Two strictly correlated electrons in a double dot

In the continuous plane, the density ρ is a sum of normalized Gaussians ∝ exp(−a|r − R|²) with centres R on the z axis: weight 1.1 with a = 1 at z = 0 and weight 0.9 with a = 0.5 at z = 2.5. At distance d the two electrons repel with 1/d. V is the least mean repulsion of any plan, a joint distribution of their positions with density ρ.

Bounds on V are rounded outwards (lower ones down, upper ones up). Percentages come from the printed numbers.

Let s be the distance from the z axis. Each electron has ⟨z⟩ = 1.125, a variance of 2.27 in z, and ⟨s²⟩ = 0.725. The mean d² is at most about 4(2.27 + 0.725), which would need a fixed centre of mass. As 1/d is falling and convex in d², V ≥ 0.288, which misses by 13% of V (in percentages, the best upper bound below stands for V). Independent electrons would repel by 0.789 (uncertified).

Putting them on opposite sides of the axis keeps ρ and maximizes d² = (z − z′)² + (s + s′)², which leaves a transport problem in the half-plane of (z, s). On a mesh, a plan that pairs cells gives an upper bound. A bilinear Kantorovich potential with u(r) + u(r′) ≤ 1/d everywhere gives V ≥ ∫ρu. Both allow for the curvature of 1/d, at most 2/d³, inside the cells, and for the density beyond the mesh.
cells | V ≥ | V ≤ | gap/V | time
18×6 | 0.296 | 0.336 | 12% | 0.3 s
30×10 | 0.3231 | 0.3316 | 2.6% | 0.5 s
48×16 | 0.32788 | 0.33033 | 0.74% | 3 s
72×24 | 0.32898 | 0.32993 | 0.29% | 26 s
108×36 | 0.32936 | 0.32977 | 0.12% | 280 s

Moving the dots, with their shapes fixed (72×24 cells):
centres | V ≥ | V ≤
0, 0.625 | 0.4646 | 0.4665
0, 1.25 | 0.4262 | 0.4279
0, 3.75 | 0.2523 | 0.2530

The rest is uncertified, from the finest mesh. For an electron at a given z, the table has the density per unit length, the mean number to its left, its partner's mean position and distance, u on and off the axis, and half the Hartree potential on the axis, which an independent partner would give. Only the potentials' slopes are comparable.
z | per length | number to the left | partner's z | distance | u, s = 0 | u, s = 0.7 | ½v_H
−1 | 0.23 | 0.09 | 1.5 | 2.7 | 0.146 | 0.126 | 0.76
−0.5 | 0.49 | 0.26 | 2.1 | 2.9 | 0.205 | 0.185 | 1.03
0 | 0.64 | 0.56 | 2.6 | 3.1 | 0.255 | 0.233 | 1.18
0.5 | 0.53 | 0.86 | 2.8 | 3.3 | 0.296 | 0.269 | 1.13
1 | 0.34 | 1.07 | −0.8 | 2.8 | 0.317 | 0.268 | 0.98
1.5 | 0.28 | 1.22 | −0.6 | 2.7 | 0.251 | 0.218 | 0.87
2 | 0.33 | 1.38 | −0.4 | 2.9 | 0.186 | 0.164 | 0.83
2.5 | 0.36 | 1.55 | −0.2 | 3.1 | 0.128 | 0.112 | 0.80
3 | 0.32 | 1.72 | 0.05 | 3.3 | 0.076 | 0.065 | 0.72
3.5 | 0.22 | 1.86 | 0.3 | 3.4 | 0.030 | 0.021 | 0.61
4 | 0.12 | 1.94 | 0.5 | 3.7 | −0.011 | −0.018 | 0.49

The plan has a correlation coefficient of −0.57 along the axis and −0.71 across it. Its mean d² is 9.591, against the limit of 12.0, and d has mean 3.075 and spread 0.37. With 1.15 electrons below z = 1.25, both lie on one side of it with probability 0.15; the least possible is 0.15, and independence gives 0.51.